A Landau-level droplet of five bosons at L = 8 with Coulomb repulsion: bounds from smaller clusters

Five bosons in the plane are restricted to one Landau level, with orbitals of angular momentum 0, 1, 2, … and total angular momentum L = 8, which leaves 18 states. A pair of relative angular momentum m (even) has the energy V_m = (2m − 1)!!/(2m)!!, which is 1/r in the lowest level, scaled. Bound the least interaction energy E.

Bounds are rounded outwards (lower ones down, upper ones up), the certificate's constant down, and the first term of each S(x) up. Gaps come from the printed numbers.

The energy is Σ V_m n_m, where n_m ≥ 0 is the mean number of pairs with that m, so conditions on the n_m bound it from below. The m of the 10 pairs sum to 5/2 times the part of L that isn't in the centre of mass, so Σ m n_m ≤ 5·8/2 = 20, a mean m ≤ 2. The optimum, on the convex hull of V_m, is n₂ = 10, with V₂ = 3/8, so E ≥ 10·(3/8) → 3.750.

The guiding-centre structure factor at wave number √x is a mean square. Averaged over directions, that says S(x) = 2.5 exp(x/2) + Σ n_m L_m(x) ≥ 0, with Laguerre's L_m. With the first term rounded up, that optimum has S(1.5) ≈ 5.3 + 10·(−0.875) ≈ −3.5. Imposing it at 19 points up to x = 5 gives 4.483, at n₀ ≈ 1.40, n₂ ≈ 7.20 and n₄ ≈ 1.40 (rounded afterwards). The rounded certificate is V_m ≥ 0.787 − 0.113 m + 0.213 L_m(1.5) for m = 0, 2, …, 8, so E ≥ 10·0.787 − 0.113·20 − 0.213·5.3 ≥ 4.481. The unrounded certificate, which isn't printed, proves the stronger 4.483.

Clusters give another bound. Let e_k(M) be the least energy of k particles with angular momentum M. Any k of the five have the same energy per pair as the whole, and a mean internal M ≤ 8(k − 1)/4, so the lower convex hull of e_k over all M ≤ 8 bounds that energy. Only M near the mean are listed, but the hull also takes in the others, bounded by diagonalization or by the hull for k − 1.
k = 3, mean M ≤ 4: for M = 0 to 8, e₃ ≥ 3, 3, 2.0625, 1.5937, 1.5937, 1.5395, 0.9897, 0.9897, 0.9259. The one internal state at M = 3 has (3 V₀ + 9 V₂)/4. The hull rests on M = 3 and 6, so E ≥ (10/3)·[(2/3)·1.5937 + (1/3)·0.9897] ≥ 4.641.
k = 4, mean M ≤ 6: for M = 1 to 8, e₄ ≥ 5.9999, 4.7499, 4.1249, 3.4999, 3.4999, 2.9901, 2.8753, 2.4446. The hull rests on M = 4 and 8, so E ≥ (10/6)·[(1/2)·3.4999 + (1/2)·2.4446] ≥ 4.953.

From above, the best single configuration, in the orbitals 0³ 4² (exponents are occupations), has n₀, n₂, …, n₈ ≈ 4.02, 4.66, 0.89, 0.16, 0.27 and, from all its unrounded n_m, E ≤ 6.103. Diagonalization gives 2.38, 5.81, 1.27, 0.50, 0.04 and E ≤ 5.029.
bound | largest matrix | E ≥ | gap/5.029 | time
pairs | 1 | 3.750 | 25% | –
pairs and S(x) | 1 | 4.483 | 11% | 1 ms
k = 3 | 10 | 4.641 | 7.7% | 10 ms
k = 4 | 15 | 4.953 | 1.5% | 9 ms

For L = 5 to 10, the best of these methods, rerun at each L, put E in [6.093, 6.094], [5.620, 6.018], [5.302, 5.739], [4.953, 5.029], [4.623, 4.867], [4.294, 4.513]. So it falls strictly on reaching L = 6, 8, 9 and 10, where the lowest state can't be a centre-of-mass excitation.